Moment hierarchy for the spin-1/2 Heisenberg model on the J₁–J₂–J₃ triangular lattice, J = (1, 0.6, 0.5)

Spins 1/2 sit on the infinite J₁–J₂–J₃ triangular lattice. Its 2D cell has one site (A), and A(1,0) is A shifted by (1,0) cells. Each cell's nine bonds form three symmetry classes:
class 1, J₁ = 1: A–A(1,0), A–A(0,1), A–A(1,−1) (first neighbours, making a connected net)
class 2, J₂ = 0.6: A–A(1,1), A–A(2,−1), A–A(1,−2) (second neighbours, making separate nets)
class 3, J₃ = 0.5: A–A(2,0), A–A(0,2), A–A(2,−2) (third neighbours, making separate nets)
H = Σ J Sᵢ·Sⱼ counts each bond once, with ħ = 1. Bound the ground-state energy per site, e.

Bounds and proved ranges are rounded outwards (lower ends down, upper ends up). Gaps and percentages come from the printed numbers.

Let c₁, c₂, c₃ be the means of ⟨S·S⟩ over each class. Then e = 3c₁ + 1.8 c₂ + 1.5 c₃. Adding angular momenta shows 3c₃ ≥ −3/4 on a triangle (A, A(2,0), A(0,2)), 4c₁ + 4c₂ + 2c₃ ≥ −3/2 on a 5-site simplex (A, A(0,1), A(2,0), A(1,1), A(1,−1)) and 12c₁ + 6c₂ + 3c₃ ≥ −9/4 on a 7-site simplex (A, A(1,0), A(−1,0), A(0,1), A(0,−1), A(1,−1), A(−1,1)). Multiplying by 0.2, 0.15 and 0.2 and summing gives e ≥ −0.8250.

Any state bounds e from above. These repeat a unit along the given cell vectors, perhaps with commuting or disjoint gates on top, so that interval arithmetic can evaluate them on the infinite lattice.
optimized unit | repeated by | e ≤
five unentangled spins | (2,−3) (1,1) | −0.3040
five spins with 45 commuting gates exp(−iθSᶻSᶻ), one a bond, in local axes | (2,−3) (1,1) | −0.4189
one 16-site cluster | (4,−4) (2,2) | −0.4221
one 16-site cluster joined by three 4-site gates | (4,−4) (1,3) | −0.4254

The matrix ⟨P†Q⟩ over any list of operators is positive semidefinite in every state. A ground state averaged over symmetries keeps its energy, so entries can be equated under translations and 12 point operations, and many vanish or coincide by spin symmetries and time reversal. Optimizing over the remaining entries, or moments, is a semidefinite program, whose dual certificate is verified in interval arithmetic. The list is centred on A, with 1 included, and reach is the sum of an operator's sites' distances from the centre, in bonds. For example, with A, A(1,0), A(1,1) as sites 0 to 2, the matrix's real part, summed over components, includes
P \ Q | S₀ | S₁ | S₂ | iS₀×S₁ | iS₀×S₂
S₀ | 3/4 | c₁ | c₂ | −c₁ | −c₂
S₁ | c₁ | 3/4 | c₁ | c₁ | 0
S₂ | c₂ | c₁ | 3/4 | 0 | c₂
iS₀×S₁ | −c₁ | c₁ | 0 | 3/8 − (1/2)c₁ | (1/2)c₁
iS₀×S₂ | −c₂ | 0 | c₂ | (1/2)c₁ | 3/8 − (1/2)c₂

rung | operators added (how many) | moments | e ≥ | relative gap to −0.4254 | uncertified c₁, c₂, c₃ | seconds
1 | Sᵢ to reach 1 (19) | 8 | −0.9140 | 115% | −0.06, −0.14, −0.32 | <0.1
2 | Sᵢ to reach 2 (61) | 24 | −0.9140 | 115% | −0.06, −0.14, −0.32 | <0.1
3 | Sᵢ·Sⱼ on bonds to reach 2 (99) | 152 | −0.7246 | 70% | −0.09, −0.08, −0.21 | 0.1
4 | Sᵢ×Sⱼ on bonds to reach 2 (99) | 331 | −0.5592 | 31% | −0.08, −0.07, −0.12 | 0.3
5 | rank-2 SᵢSⱼ on bonds to reach 2 (99) | 331 | −0.5592 | 31% | −0.08, −0.07, −0.12 | 0.6
6 | products of spins two steps apart to reach 2 (342) | 1320 | −0.5336 | 25% | −0.08, −0.07, −0.11 | 4
7 | Sᵢ to reach 4 (217); Sᵢ·Sⱼ on bonds to reach 3 (243); rank-2 SᵢSⱼ on bonds to reach 3 (243) | 2797 | −0.5143 | 21% | −0.09, −0.06, −0.10 | 35
Rank 2 is the symmetric traceless part of the tensor product, and pairs two steps apart get all three products. The levels of a triangle require 3c₃ ≥ −0.75, but rungs 1 and 2 have −0.96 and −0.96. Rung 3 has −0.63.

Starting from rung 6's −0.5336, each group of operators is either dropped or extended by one shell, and the extensions' gains were used to choose rung 7:
operators | e ≥ if dropped | next reach (how many) | moments | e ≥ if extended
Sᵢ | −0.5353 | 3 (127) | 1344 | −0.5185
Sᵢ·Sⱼ on bonds | −0.5336 | 3 (243) | 1801 | −0.5336
Sᵢ×Sⱼ on bonds | −0.5352 | 3 (243) | 2268 | −0.5218
rank-2 SᵢSⱼ on bonds | −0.5336 | 3 (243) | 2741 | −0.5336
products of spins two steps apart | −0.5592 | not run | – | –
Dropping products of spins two steps apart costs most, 0.0256 or 24% of that rung's gap. Of the extensions that were run, that of Sᵢ gains most, 0.0151 or 14% of that rung's gap. Adding Sᵢ·Sⱼ on bonds gained 0.1894 at first, but none of that is lost by dropping them now.

Rung 7 raises the −0.8250 worked out above to −0.5143, with a separate certificate that isn't printed. So −0.5143 ≤ e ≤ −0.4254, which is 0.1214 to 0.2103 below the unentangled state's −0.3040. Minimizing and maximizing a mean under rung 6 and e ≤ −0.4254 bounds it too.
symmetry-averaged mean | rung 7, uncertified | best trial state | proved range
c₁ | −0.088 | −0.112 | −0.199 to 0.034
c₂ | −0.057 | −0.008 | −0.208 to 0.169
c₃ | −0.097 | −0.050 | −0.205 to 0.110
S·S on A–A(2,1) (2 steps) | 0.103 | not run | −0.048 to 0.168
S·S on A–A(3,0) (2 steps) | −0.032 | not run | −0.202 to 0.229
S·S on A–A(3,2) (3 steps) | −0.080 | not run | ≥ −0.255
S·S on A–A(4,1) (3 steps) | −0.011 | not run | not run
S·S on A–A(4,3) (4 steps) | 0.049 | not run | not run

At other values of J₃, rung 6 and a state with commuting gates, its repeating unit and angles chosen afresh for each row, give these bounds, beside the rung's uncertified means:
J₃ | e ≥ | e ≤ | relative gap | c₁ | c₂ | c₃ | S·S on A–A(2,1)
−0.1 | −0.6667 | −0.6020 | 11% | −0.14 | −0.11 | 0.20 | −0.05
0.1 | −0.5617 | −0.4708 | 19% | −0.13 | −0.12 | 0.14 | −0.01
0.3 | −0.5044 | −0.3849 | 31% | −0.12 | −0.10 | 0.03 | 0.06
0.7 | −0.6166 | −0.4882 | 26% | −0.06 | −0.06 | −0.16 | 0.12
0.9 | −0.7172 | −0.5686 | 26% | −0.05 | −0.05 | −0.18 | 0.12
1.3 | −0.9379 | −0.7426 | 26% | −0.04 | −0.05 | −0.19 | 0.11